Extended Bose–Hubbard model on the anisotropic triangular lattice at fixed chemical potential: moment bootstrap

Each site of the infinite anisotropic triangular lattice (parallel chains, joined by zigzag bonds) holds any number of bosons, n = b†b. A site has 2 chain bonds and 4 zigzag bonds.
H = −Σ_chain (b_i†b_j + h.c.) − ½ Σ_zigzag (b_i†b_j + h.c.) + 3 Σ_chain n_i n_j + (3/2) Σ_zigzag n_i n_j + 15 Σ n_i(n_i − 1) − 26 Σ n_i.
Bound e, the lowest energy per site over all particle numbers.

Bounds and proved ranges are rounded outwards (lower ends down, upper ends up). Gaps come from the rounded bounds.

For a first lower bound, dropping (b_i − b_j)†(b_i − b_j) ≥ 0 and n_i n_j ≥ 0 from every bond leaves 15n(n − 1) − 30n on each site. For n = 0, 1, 2, … this convex function starts 0, −30, −30, 0, so e ≥ −30.

Trial states give the upper bounds −20 from mean-field theory, which has n = 1; −20.110 from a product of clusters of 4 sites. A pair gas starts from n = 1 everywhere, with energy −20. Exciting a bond to the normalized first-order correction to its two sites costs Δ = 27 and 57/2, with matrix element τ = 2 and 1 on chain and zigzag bonds. Let ψ be the square root of a distribution that excites disjoint bonds with weight y² each, y = 0.072 and 0.034. As ψ ≥ 0 and no off-diagonal element of H is positive, other hops can be dropped, and a bond that is excited with probability w adds at most w(Δ − 2τ/y). The monomer–dimer recursion gives w ≥ 0.005059 and 0.001123. With 1 and 2 bonds per site that adds at most −0.212, so e ≤ −20.212.

The bootstrap works with the moments of a large periodic lattice's ground state, which stays a ground state when averaged over the space group, complex conjugation and the global phase. Let 1 be a neighbour of site 0 across a chain bond and 2 be a neighbour across a zigzag bond, and average over the choices. Then
e = −26⟨n⟩ + 15⟨b†²b²⟩ − 2⟨b₀†b₁⟩ − 2⟨b₀†b₂⟩ + 3⟨n₀n₁⟩ + 3⟨n₀n₂⟩.
Minimizing this under constraints that the ground state obeys gives a lower bound. For any operators O, the matrix ⟨O†O′⟩ is positive (positivity), and ⟨[H, O]⟩ = 0 (stationarity). As no O can lower the energy, the matrix G(O, O′) = ½⟨O†[H, O′] + O′†[H, O]⟩ is positive too (stability). For example,
G(b, b) = 26⟨n⟩ − 30⟨b†²b²⟩ + 2⟨b₀†b₁⟩ + 2⟨b₀†b₂⟩ − 6⟨n₀n₁⟩ − 6⟨n₀n₂⟩
G(b†, b†) = −26 + 46⟨n⟩ + 30⟨b†²b²⟩ − 2⟨b₀†b₁⟩ − 2⟨b₀†b₂⟩ + 6⟨n₀n₁⟩ + 6⟨n₀n₂⟩
G(n, n) = 2⟨b₀†b₁⟩ + 2⟨b₀†b₂⟩
G(b², b²) = 22⟨b†²b²⟩ − 60⟨b†³b³⟩ + 4⟨b₀†²b₀b₁⟩ + 4⟨b₀†²b₀b₂⟩ − 12⟨b₀†²b₁†b₀²b₁⟩ − 12⟨b₀†²b₂†b₀²b₂⟩
G(b†b², b†b²) = −4⟨b†²b²⟩ − 64⟨b†³b³⟩ − 30⟨b†⁴b⁴⟩ + 4⟨b₀†²b₀b₁⟩ + 4⟨b₀†²b₀b₂⟩ − 6⟨b₀†²b₁†b₀²b₁⟩ − 6⟨b₀†²b₂†b₀²b₂⟩ + 2⟨b₀†³b₀²b₁⟩ + 2⟨b₀†³b₀²b₂⟩ − 6⟨b₀†³b₁†b₀³b₁⟩ − 6⟨b₀†³b₂†b₀³b₂⟩
G(b†², b†²) = −44 + 320⟨n⟩ + 338⟨b†²b²⟩ + 60⟨b†³b³⟩ − 8⟨b₀†b₁⟩ − 8⟨b₀†b₂⟩ + 48⟨n₀n₁⟩ + 48⟨n₀n₂⟩ − 4⟨b₀†²b₀b₁⟩ − 4⟨b₀†²b₀b₂⟩ + 12⟨b₀†²b₁†b₀²b₁⟩ + 12⟨b₀†²b₂†b₀²b₂⟩
G(b, b†b²) = −4⟨b†²b²⟩ − 30⟨b†³b³⟩ + 2⟨b₀†²b₀b₁⟩ + 2⟨b₀†²b₀b₂⟩ − 6⟨b₀†²b₁†b₀²b₁⟩ − 6⟨b₀†²b₂†b₀²b₂⟩

The first rung is positivity for the operators 1, b₀², b₀³, and b, b† and n on site 0 and its 6 neighbours. Later rungs add stationarity and stability, which grow with the moments in use, and these groups of operators with their adjoints (not counting any that the first rung has):
hops (12 operators): b_i†b_j, n_j on bonds at site 0
far (24 operators): b within two steps
cubics (62 operators): b_i, n_i b_i, n_i b_j, b_i†b_j² on the hops' bonds
pairs (25 operators): b_i², b_i b_j there
quartics (37 operators): b_i†²b_i², b_i†²b_i b_j, n_i n_j there
integers: ⟨O†(n₀ − m)(n₀ − m − 1)O′⟩ is positive, for m = 0…3 and O of degree 2 or less
Each dual certificate is checked in interval arithmetic. Its residual is controlled by a priori bounds ⟨b†ᵏbᵏ⟩ ≤ 2.0, 2.0, 1.2, 0.32, … for k = 1, 2, …, which follow from G(bᵏ, bᵏ) ≥ 0.

Each row keeps the earlier constraints. Where there was a choice, the first column shows the gap that each candidate would leave, and the best was taken. Gaps to −20.212 are relative to the size of the best trial state's retained hopping energy, which is 0.413.
gap if added | added | moments | largest matrix | e ≥ | gap | seconds (other candidates excluded)
– | first rung | 15 | 8 | −24.108 | 943% | 0.03
– | stationarity and stability | 51 | 8 | −24.108 | 943% | 0.03
hops 120%, far 943%, cubics 108%, pairs 943%, quartics 917%, integers 620% | cubics | 154 | 38 | −20.656 | 108% | 0.1
hops 51%, far 102%, pairs 101%, quartics 41%, integers 100% | quartics | 348 | 45 | −20.382 | 41% | 0.3
hops 31%, far 34%, pairs 41%, integers 38% | hops | 1591 | 57 | −20.340 | 31% | 8
far 19%, pairs 31%, integers 30% | far | 2322 | 57 | −20.290 | 19% | 19
pairs 19%, integers 17% | integers | 2322 | 57 | −20.284 | 17% | 20
– | pairs | 2324 | 57 | −20.284 | 17% | 27
The last rung has 120 stationarity equations. Its gap is 88% without stability, 33% without cubics, 30% without far, 23% without hops, 23% without quartics, 19% without integers and still 17% without pairs or without stationarity.

Some optimal moments of the first and last rungs follow. They are uncertified, and quantities at an optimum use their unrounded values. Extremizing a moment on the last rung, with the energy held below the best trial state's, proves a range for it. A dash marks a first-rung moment that isn't in e, or a range that wasn't calculated.
moment | first rung | last rung | proved range
⟨n⟩ | 1.071 | 1.001 | 0.986 to 1.012
⟨b†²b²⟩ | 0.077 | 0.031 | 0.014 to 0.054
⟨b₀†b₁⟩ | 1.07 | 0.21 | 0.12 to 0.26
⟨b₀†b₂⟩ | 1.071 | 0.145 | –
⟨n₀n₁⟩ | 1.148 | 0.992 | –
⟨b†³b³⟩ | – | 0.0001 | –
At the last optimum, G(b, b†b²)² ≤ G(b, b) G(b†b², b†b²) reads 0.0498² ≤ 13.8 × 0.323. The bounds leave open whether the density is exactly 1. In all, −20.284 ≤ e ≤ −20.212. Fitted to the last rung's moments, the operator A ≈ b₀ + 13.9n₀b₀ − 2.31 Σ_chain b_j − 0.68 Σ_zigzag b_j + 1.19n₀ Σ_chain b_j + 0.2n₀ Σ_zigzag b_j − 1.23 Σ_chain n_j b_j − 0.35 Σ_zigzag n_j b_j has ⟨A†A⟩ = 0.026 before rounding, against 1.0 for its first term alone, so its square is a nearly tight constraint.

With stationarity, stability, cubics, quartics and hops added, at other chemical potentials:
coefficient of Σ n | e ≥ | trial state's e | ⟨n⟩
−11 | −6.40 | −5.94 | 0.56 to 0.90
−37/2 | −12.93 | −12.71 | 0.87 to 1.01
−67/2 | −27.95 | −27.71 | 0.98 to 1.22
−41 | −37.07 | −36.35 | 1.13 to 1.52